A semiclassical series with a proved remainder for a deep well in two dimensions

(a) A particle in two dimensions has H = −∇² + V with V = g²F² and F = r⁵ + r³ + r (ħ²/2m = 1). E₀ is its lowest energy with angular momentum ℓ = 2. Enclose E₀ for every g > 0.
(b) As in (a), with F = r⁵ + r³ + 2r.
(c) As in (a), with F = r⁵ + r³ + 4r.

(a) Writing ψ = r²e^(2iθ)f(r) makes f a radial function in 6 dimensions, with ∇²f = f″ + 5f′/r and weight r⁵.

If exp(−∫W) decays, E₀ lies between the extremes of the local energy U = V + div W − W², where div W = W′ + 5W/r. With W = gF + W₁, U = g(div F − 2FW₁) + A, where A = div W₁ − W₁². F grows while the corrections stay bounded, so the decay is assured.

Here div F = 10r⁴ + 8r² + 6, which is 6 where F = 0. W₁ = r(5r² + 4)/((r² + r + 1)(r² − r + 1)) makes the bracket equal to that everywhere, and A = −(5r⁶ + 2r⁴ − 40r² − 24)/((r² + r + 1)²(r² − r + 1)²). Now
  (r² − r + 1)²(r² + r + 1)²(A + 1) = r⁸ − 3r⁶ + r⁴ + 42r² + 25 = r²(r² − 4)²(r² + 5) + 25(r² − 1)² + 12r² ≥ 0
  (r² − r + 1)²(r² + r + 1)²(24 − A) = 24r⁸ + 53r⁶ + 74r⁴ + 8r² ≥ 0
so 6g − 1 ≤ E₀ ≤ 6g + 24.

At three couplings, the last bounds on E₀ and their gap as a share of the energy itself are
g | lower | upper | numerical (uncertified) | gap
8 | 47.0 | 72.0 | 68.4 | 37%
32 | 191.0 | 216.0 | 215.0 | 12%
128 | 767.0 | 792.0 | 791.8 | 3.2%

(b) Here div F = 10r⁴ + 8r² + 12, which is 12 where F = 0. W₁ = r(5r² + 4)/(r⁴ + r² + 2) makes the bracket equal to that everywhere, and A = −(5r⁶ + 2r⁴ − 80r² − 48)/(r⁴ + r² + 2)². Now
  (r⁴ + r² + 2)²(A + 2/5) = 2r⁸/5 − 21r⁶/5 + 408r²/5 + 248/5 = r²(r² − 7)²(2r²/5 + 7/5) + 13r² + 248/5 ≥ 0
  (r⁴ + r² + 2)²(13 − A) = 13r⁸ + 31r⁶ + 67r⁴ − 28r² + 4 = 49(r² − 2/7)² + 13r⁸ + 31r⁶ + 18r⁴ ≥ 0
so 12g − 2/5 ≤ E₀ ≤ 12g + 13.

At three couplings, the last bounds on E₀ and their gap as a share of the energy itself are
g | lower | upper | numerical (uncertified) | gap
2 | 23.6 | 37.0 | 35.8 | 37%
8 | 95.6 | 109.0 | 108.6 | 12%
32 | 383.6 | 397.0 | 396.3 | 3.4%

(c) Here div F = 10r⁴ + 8r² + 24, which is 24 where F = 0. W₁ = r(5r² + 4)/(r⁴ + r² + 4) makes the bracket equal to that everywhere, and A = −(5r⁶ + 2r⁴ − 160r² − 96)/(r⁴ + r² + 4)². Now
  (r⁴ + r² + 4)²(A + 1) = r⁸ − 3r⁶ + 7r⁴ + 168r² + 112 = r⁴(r² − 3/2)² + 19r⁴/4 + 168r² + 112 ≥ 0
  (r⁴ + r² + 4)²(8 − A) = 8r⁸ + 21r⁶ + 74r⁴ − 96r² + 32 = 72(r² − 2/3)² + 8r⁸ + 21r⁶ + 2r⁴ ≥ 0
so 24g − 1 ≤ E₀ ≤ 24g + 8.

At three couplings, the last bounds on E₀ and their gap as a share of the energy itself are
g | lower | upper | numerical (uncertified) | gap
1 | 23.0 | 32.0 | 31.4 | 29%
4 | 95.0 | 104.0 | 102.9 | 8.7%
16 | 383.0 | 392.0 | 390.3 | 2.3%